20 pairs in 30 random-matrix levels, with constant pairing

A grain has 30 twofold levels at ε₁, …, ε₃₀ = 0, 0.9, 3.4, 4.4, 5.5, 6, 6.6, 7.3, 7.7, 9.7, 10, 10.3, 11.7, 12.7, 14.6, 15.2, 16.5, 17.1, 17.2, 18.2, 19.5, 20, 21.5, 22.4, 23.6, 24.1, 26, 26.1, 26.5, 29. With b_i† creating a pair in level i and n_i = b_i†b_i = 0 or 1, H = Σ 2ε_i n_i − Σ G_ij b_i†b_j, where G_ij = 0.8 for all i and j. Bound the lowest energy E of 40 electrons that are all paired (3.0×10⁷ states).

Bounds are rounded outwards (lower ones down, upper ones up). Gaps come from the printed numbers.

The best single filling of 20 levels gives E ≤ 390 − 16 = 374. Second-order perturbation theory lowers that by 0.8²/2.6 + 0.8²/3.6 + 0.8²/4.6 + 0.8²/4.8 + … (200 terms) ≈ 6.296, to 367.704, which the bounds below show to be over E. ⟨H⟩ is linear in the positive matrix P_ij = ⟨b_i†b_j⟩ of trace 20, and a single pair's energies are ≥ −5.73, 0.85, 4.19, 7.65, 9.74, …, so E ≥ 20·(−5.73) = −114.60. Yang's cap of 20·11/30 = 22/3 on P's eigenvalues gives E ≥ (22/3)·(−5.73) + (22/3)·0.85 + (16/3)·4.19 ≥ −13.44.

Projected BCS gives E ≤ 332.478, a gain of 41.522 on the single filling, and gaps are shares of that. Minimizing ⟨H⟩ under more and more conditions that every state obeys (⪰ 0 marks a Gram matrix) gives lower bounds:
(1) P ⪰ 0, ⟨n_i⟩ ≤ 1 and Σ⟨n_i⟩ = 20 (465 moments, 0.3 s): E ≥ −21.011, gap 851%. This optimum has |P(1,2)| = 1.00, above √((1 − ⟨n₁⟩)(1 − ⟨n₂⟩)) = √((1 − 1.00)(1 − 1.00)), which (2) forbids.
(2) Holes, ⟨b_i b_j†⟩ ⪰ 0 (465 moments, 0.3 s): E ≥ 270.717, gap 149%.
(3) Positive density matrices for all 435 sets of two levels (900 moments, 1 s): E ≥ 270.717, no gain to these digits.
(4) ⟨n_i n_j⟩ ⪰ 0 and Σ_j ⟨n_i n_j⟩ = 20⟨n_i⟩ (900 moments, 2 s): E ≥ 331.499, gap 2.4%.
(5) The 60 matrices ⟨m b_i†b_j + (1 − m) b_j b_i†⟩ ⪰ 0, with m = n_k or 1 − n_k and i, j ≠ k (900 moments, 4 s): E ≥ 331.499, no gain to these digits.
At (5), dropping (2) gives 331.267, (3) gives 273.100 and (4) gives 304.957.

Some of the moments at some of these optima (uncertified), beside the trial states':
optimum | (1) | (2) | (4) | projected BCS
⟨n₁⟩ | 1.00 | 0.93 | 0.96 | 0.96
⟨n₁₇⟩ | 0.58 | 0.50 | 0.70 | 0.69
⟨n₁₈⟩ | 0.52 | 0.50 | 0.67 | 0.66
⟨n₁₉⟩ | 0.52 | 0.50 | 0.67 | 0.66
⟨n₂₀⟩ | 0.45 | 0.50 | 0.61 | 0.61
⟨n₂₁⟩ | 0.37 | 0.50 | 0.53 | 0.53
⟨n₂₂⟩ | 0.35 | 0.50 | 0.50 | 0.50
⟨n₂₃⟩ | 0.29 | 0.50 | 0.40 | 0.41
⟨n₂₄⟩ | 0.26 | 0.50 | 0.36 | 0.37
⟨n₃₀⟩ | 0.14 | 0.50 | 0.14 | 0.14
P(20,1) | 0.67 | 0.19 | 0.10 | 0.10
P(20,19) | 0.48 | 0.50 | 0.24 | 0.24
P(20,21) | 0.41 | 0.50 | 0.28 | 0.26
P(20,22) | 0.39 | 0.50 | 0.28 | 0.26
P(20,30) | 0.25 | 0.50 | 0.17 | 0.18
P's top eigenvalue | 20.00 | 10.16 | 5.11 | 5.12

In all, E is 331.499 to 332.478, with the lower bound from step (4), whose own certificate isn't printed. Other sectors are bounded by separate runs of step (5) and of the trial states. A single electron added to level 21 blocks it and brings ε = 19.5, for an energy of 360.504 to 361.522, while 20 pairs have 331.499 to 332.478 and 21 have 372.199 to 373.110. The first minus the mean of the other two, an odd–even difference, is 7.710 to 9.673, so an unpaired electron in this level costs energy.